Adding strictly correlated electrons to 6 sites of a triangular lattice

A finite lattice model has any number of electrons, at most one per site. Along two unit vectors at 60°, the sites are A (1,0), B (2,0), C (0,1), D (1,1), E (2,1), F (0,2):

   A B
  C D E
   F

The gate-screened pair energy 100(1/r − 1/√(r² + 9)) is rounded to w = 68, 29, 22 at squared distances r² = 1, 3, 4. For 0 ≤ x ≤ 0.6 the mean occupations are ρ = A 0.4 + x, B x, C x, D 0.8, E 0.7, F 0.5. A plan is a mixture of configurations (lists of occupied sites) with these means, and V(x) is the least mean repulsion of any plan.

The pair energies are
   B  C  D  E  F
A 68 68 68 29 29
B    29 68 68 22
C       68 22 68
D          68 68
E             29

Lower bounds. For a potential u on the sites, let c be the least of repulsion minus summed u over the 64 configurations. Averaging over a plan gives V(x) ≥ c + Σ u_i ρ_i(x), a line of slope u_A + u_B + u_C. Each u below is optimal at the stated x, and a configuration that attains c is in brackets.
1. At x = 0, u = (97, 90, 90, 175, 97, 97) has c = 165 − 369 = −204 (ADE) and Σuρ = 295.2 + 277x, so V ≥ 91.2 + 277x.
2. At x = 0.6, u = (233, 233, 187, 272, 194, 148) has c = 556 − 1119 = −563 (ABCDE) and Σuρ = 520.6 + 653x, so V ≥ −42.4 + 653x.
3. Lines 1 and 2 cross at x ≈ 0.36, where u = (190, 158, 158, 204, 126, 126) has c = 323 − 678 = −355 (ABDF) and Σuρ = 390.4 + 506x, so V ≥ 35.4 + 506x.
4. Lines 1 and 3 cross at x ≈ 0.24, where u = (140, 133, 133, 204, 126, 126) has c = 291 − 596 = −305 (ADEF) and Σuρ = 370.4 + 406x, so V ≥ 65.4 + 406x.
5. Lines 2 and 3 cross at x ≈ 0.53, where u = (190, 190, 183, 236, 158, 151) has c = 323 − 767 = −444 (ABDF) and Σuρ = 450.9 + 563x, so V ≥ 6.9 + 563x.
6. Lines 2 and 5 cross at x ≈ 0.55, where u = (194, 194, 187, 236, 158, 151) has c = 432 − 884 = −452 (ABCEF) and Σuρ = 452.5 + 575x, so V ≥ 0.5 + 575x.

Upper bounds. At both ends, and wherever the highest line changes, a plan attains it:
x = 0: 0.3 DE + 0.3 DF + 0.2 ADE + 0.2 AEF costs 0.3·68 + 0.3·68 + 0.2·165 + 0.2·87 = 91.2.
Lines 1 and 4, x = 25.8/129 = 0.2: 0.3 ADE + 0.2 AEF + 0.2 BDF + 0.2 CDE + 0.1 ADF costs 0.3·165 + 0.2·87 + 0.2·158 + 0.2·158 + 0.1·165 = 146.6.
Lines 4 and 3, x = 30/100 = 0.3: 0.3 ADEF + 0.3 BCD + 0.2 ADE + 0.2 AEF costs 0.3·291 + 0.3·165 + 0.2·165 + 0.2·87 = 187.2.
Lines 3 and 5, x = 28.5/57 = 0.5: 0.4 ACDE + 0.2 ABDF + 0.2 ABEF + 0.1 ADEF + 0.1 BCD costs 0.4·323 + 0.2·323 + 0.2·245 + 0.1·291 + 0.1·165 = 288.4.
Lines 5 and 6, x = 6.4/12 = 8/15: 7/15 ACDE + 0.3 ABDF + 1/6 ABEF + 1/30 BCDE + 1/30 BCEF costs (7/15)·323 + 0.3·323 + (1/6)·245 + (1/30)·323 + (1/30)·238 = 1843/6.
Lines 6 and 2, x = 42.9/78 = 0.55: 0.45 ACDE + 0.3 ABDF + 0.15 ABEF + 0.05 ABCEF + 0.05 BCDE costs 0.45·323 + 0.3·323 + 0.15·245 + 0.05·432 + 0.05·323 = 316.75.
x = 0.6: 0.4 ACDE + 0.3 ABDF + 0.2 ABCEF + 0.1 ABDE costs 0.4·323 + 0.3·323 + 0.2·432 + 0.1·369 = 349.4.
Mixing neighbouring plans attains it in between, so V is exact throughout. Its greatest sag below its end-to-end chord is 33.1, and relative to that the largest gap was 77% with 2 lines, 17% with 3, 5.0% with 4 and 0.52% with 5.

At a kink two potentials are optimal, so their difference stops a combination of counts n from fluctuating:
x | slope | in every optimal plan
0.2 | 277 → 406 | 43n(ABC) + 29n(DEF) = 101
0.3 | 406 → 506 | 2n(A) + n(BC) = 2
0.5 | 506 → 563 | 32n(BDE) + 25n(CF) = 89
8/15 | 563 → 575 | n(ABC) = 2
0.55 | 575 → 653 | 13n(AB) + 12n(DE) − n(F) = 37, and also n(ABDE) = 3
For any bias b between 277 and 406, V(x) − bx is least at x = 0.2. Of the slope's overall rise of 376, the kinks where the total number is sharp carry 129 at x = 0.2 (three electrons) and 12 at x = 8/15 (four electrons).